A donor and its image at an impenetrable interface

Let r₁ and r₂ be the distances from z = −1 and z = 1 on the axis. An electron is kept to z > 0, with ψ = 0 on the boundary and H = −½∇² + 0.25/r₁ − 1/r₂ (its own image is neglected), in effective atomic units. Enclose E, the lowest level that is odd in y, in the continuum (y, z) plane.

Bounds are rounded outwards (lower ones down, upper ones up), as are the least and greatest ratios before they are added. Gaps come from the printed numbers.

Removing the wall and the repulsion gives E ≥ −2/9.

With ξ, η = (r₁ ± r₂)/2 and ψ = y f(ξ)g(η), 2r₁r₂(H − ε)ψ/ψ = α(ξ) + β(η), where
  αf = (1 − ξ²)f″ − 3ξf′ − (2εξ² + 1.5ξ)f,
  βg = (η² − 1)g″ + 3ηg′ + (2εη² − 2.5η)g.
For positive f and g that vanish at the wall, min α + min β ≥ 0 proves E ≥ ε, and max α + max β ≤ 0 proves E ≤ ε, since (H − ε)ψ/ψ then has one sign (Barta). Write ε = −p²/2. Put t = (ξ − 1)/(ξ + 1) in f and η = 1 − t in g, with derivatives in t from now on. The form f = e^(−pξ)(ξ + 1)^σ u(t), with σ = 0.75/p − 1.5, keeps α bounded. When a quotient's numerator and denominator are expanded in t^j(1 − t)^(n − j), it is a weighted mean of the ratios of their coefficients.

At p = 0.38:
  722αu = −(722t − 1444t² + 722t³)u″ − (1083 − 1857.44t − 323t²)u′ − (668.6632 + 333t)u,
  u = 6 + t,
  α = (−5094.9792 − 809.2232t − 10t²)/[722(6 + t)],
  with ratios −5094.9792/4332 ≈ −1.1761, −10999.1816/9386 ≈ −1.1719, −5914.2024/5054 ≈ −1.1702.
  βg = −(2t − t²)g″ − (3 − 3t)g′ − (2.6444 − 2.7888t + 0.1444t²)g, and a finite β needs g″(1) = 0,
  g = (1 − t)(49 − 14t + 5t² + t³ − t⁴ + t⁵) = 49 − 63t + 19t² − 4t³ − 2t⁴ + 2t⁵ − t⁶,
  β = (59.4244 − 16.3272t − 13.3408t² + 71.3212t³ − 95.2888t⁴ + 42.4224t⁵ + 2.9332t⁶ − 0.1444t⁷)/(49 − 14t + 5t² + t³ − t⁴ + t⁵),
  with ratios 59.4244/49 ≈ 1.2127, 399.6436/329 ≈ 1.2147, 1136.6084/950 ≈ 1.1964, 1839.5632/1531 ≈ 1.2015, 1809.898/1488 ≈ 1.2163, 1054.0796/873 ≈ 1.2074, 338.5/287 ≈ 1.1794, 51/41 ≈ 1.2439.
Since −1.177 + 1.179 > 0, E ≥ −0.07220.

At p = 0.375:
  αu = −(t − 2t² + t³)u″ − (1.5 − 2.5t − 0.5t²)u′ − (0.984375 + 0.5t)u,
  u = 11 + 2t,
  α = (−13.828125 − 2.46875t)/(11 + 2t),
  with ratios −13.828125/11 ≈ −1.257, −16.296875/13 ≈ −1.254.
  32βg = −(64t − 32t²)g″ − (96 − 96t)g′ − (84.5 − 89t + 4.5t²)g,
  g = (1 − t)(24 − 7t + 3t² − t³ + t⁴) = 24 − 31t + 10t² − 4t³ + 2t⁴ − t⁵,
  β = (948 − 472.5t + 1063.5t² − 1793t³ + 933t⁴ + 93.5t⁵ − 4.5t⁶)/[32(24 − 7t + 3t² − t³ + t⁴)],
  with ratios 948/768 ≈ 1.234, 5215.5/4384 ≈ 1.190, 12921/10496 ≈ 1.231, 16696/13472 ≈ 1.239, 11430/9792 ≈ 1.167, 4160/3840 ≈ 1.083, 768/640 ≈ 1.200.
Since −1.25 + 1.24 < 0, E ≤ −0.07031.

Polynomials fitted to flatten α and β do better, and are checked exactly. Numerical solutions guide the fits and each ε. The ranges are taken at ε ≈ E, and gaps are relative to the free level's binding 2/9 for charge 1.
degree | range of α | range of β | lower | upper | relative gap | seconds
2 | 1.9e-5 | 2.6 | −0.107 | −0.034 | 0.33 | 0.1
3 | 2.0e-6 | 0.53 | −0.077 | −0.063 | 0.063 | 0.09
4 | 3.0e-7 | 0.18 | −0.0735 | −0.0691 | 0.020 | 0.1
6 | 1.1e-8 | 0.0077 | −0.07146 | −0.07126 | 9.0e-4 | 0.1
8 | 6.9e-10 | 3.3e-4 | −0.0713674 | −0.0713595 | 3.6e-5 | 0.1
11 | 1.7e-11 | 2.5e-6 | −0.071363546 | −0.071363485 | 2.7e-7 | 0.2
α and β approach the separation constants −1.208 and 1.208 (uncertified).

Varying the nucleus's z:
nucleus's z | lower | upper
0.7 | −0.06028 | −0.06027
0.9 | −0.06726 | −0.06725
1 | −0.07137 | −0.07136
1.4 | −0.09161 | −0.09160